The Neumann gap of a polyomino of 20 squares

· · · · A · ·
· · · B C D E
· · F G H I J
K L M N O P ·
Q R S · T · ·

With ∂ψ/∂n = 0 on the boundary of these 20 unit squares, the continuum −∇² has λ₁ = 0. Bound λ₂. How good are the upper bounds from its area and moments?

Bounds are rounded outwards (lower ones down, upper ones up). Widths and ratios come from the printed bounds.

Let m be the mean of ψ on a square. Over adjacent pairs, Σ(m − m′)² ≤ ∫|∇ψ|², and the variance within the squares is at most ∫|∇ψ|²/π². Adding the variances between and within them gives 1/λ₂ ≤ 1/a + 1/π², where a is the gap of the squares' graph Laplacian.

Dropping CH, DI, EJ, MN, NO, OP, QR and RS leaves a tree. Join every pair of squares by its path. By Cauchy–Schwarz, 20/a is at most the largest total length of the paths through one link.

link | smaller side | sizes | each side's summed distances to it | total length
FG | FKLMQRS | 7, 13 | 15, 28 | 7×13 + 13×15 + 7×28 = 482
FM | KLMQRS | 6, 14 | 9, 41 | 6×14 + 14×9 + 6×41 = 456
GH | HIJOPT | 6, 14 | 8, 36 | 6×14 + 14×8 + 6×36 = 412
BG | ABCDE | 5, 15 | 8, 37 | 5×15 + 15×8 + 5×37 = 380
LM | KLQR | 4, 16 | 4, 56 | 4×16 + 16×4 + 4×56 = 352
BC | ACDE | 4, 16 | 4, 52 | 4×16 + 16×4 + 4×52 = 336
HI | IJP | 3, 17 | 2, 53 | 3×17 + 17×2 + 3×53 = 244
KL | KQ | 2, 18 | 1, 73 | 2×18 + 18×1 + 2×73 = 200
CD | DE | 2, 18 | 1, 69 | 2×18 + 18×1 + 2×69 = 192
HO | OT | 2, 18 | 1, 55 | 2×18 + 18×1 + 2×55 = 164
KQ | Q | 1, 19 | 0, 91 | 19 + 91 = 110
DE | E | 1, 19 | 0, 87 | 19 + 87 = 106
LR | R | 1, 19 | 0, 75 | 19 + 75 = 94
OT | T | 1, 19 | 0, 73 | 19 + 73 = 92
AC | A | 1, 19 | 0, 71 | 19 + 71 = 90
IJ | J | 1, 19 | 0, 71 | 19 + 71 = 90
IP | P | 1, 19 | 0, 71 | 19 + 71 = 90
MS | S | 1, 19 | 0, 63 | 19 + 63 = 82
GN | N | 1, 19 | 0, 49 | 19 + 49 = 68

So a ≥ 10/241 and λ₂ ≥ 0.0413. The full Laplacian has the diagonal (1, 2, 4, 3, 2, 2, 4, 4, 4, 2, 2, 3, 4, 3, 4, 2, 2, 3, 2, 1). With 0.144 taken off it, the pivots are 0.856, 1.86, 2.15, 2.39, 1.44, 1.86, 2.61, 2.61, 2.64, 0.425, 1.86, 2.32, 2.70, 1.56, 1.59, −2.11, 1.18, 1.03, 0.219, 0.030. Only P's is negative, so a > 0.144 and λ₂ ≥ 0.141. From above, try a bilinear ψ with these corner values:

  ·   ·   ·   · −11 −10   ·   ·
  ·   ·   ·  −6  −8 −11 −13 −14
  ·   ·   4  −1  −6 −10 −13 −14
 22  20  10   3  −3  −9 −12 −14
 22  20  15   8  −4  −8 −10   ·
 22  20  16  15  −7  −6   ·   ·

Summed from A to T, ∫|∇ψ|² = (28 + 156 + 88 + 40 + 6 + 370 + 256 + 178 + 60 + 16 + 24 + 400 + 444 + 546 + 154 + 52 + 24 + 124 + 228 + 40)/6 = 539, ∫ψ² = (3610 + 1068 + 2800 + 4990 + 6564 + 760 + 238 + 1852 + 4386 + 6328 + 15888 + 9700 + 3138 + 300 + 1372 + 3448 + 15888 + 11404 + 6666 + 1420)/36 = 8485/3 and ∫ψ = −3/4. Without its mean, ψ gives λ₂ ≤ 0.191. On triangles of diameter h, Crouzeix–Raviart elements with Liu's correction, and conforming linear ones, give these lower and upper bounds:

h | edges | lower | upper | width/upper | time
1 | 133 | 0.154 | 0.192 | 20% | 20 ms
1/2 | 506 | 0.164 | 0.179 | 8.4% | 20 ms
1/4 | 1972 | 0.1685 | 0.1741 | 3.2% | 40 ms
1/8 | 7784 | 0.1701 | 0.1723 | 1.3% | 0.3 s (also bounding λ₃ to λ₆)

From the picture's lower left corner, the centroid is (37/10, 21/10), the variances of x and y are 973/300 and 427/300, and their covariance is 113/100. So 2x + y, less its mean, gives λ₂ ≤ 0.265, which is 1.5 times the table's 0.1723. The disc of equal area (Szegő–Weinberger) gives 1.8412²π/20 ≤ 0.533, or 3.1 times.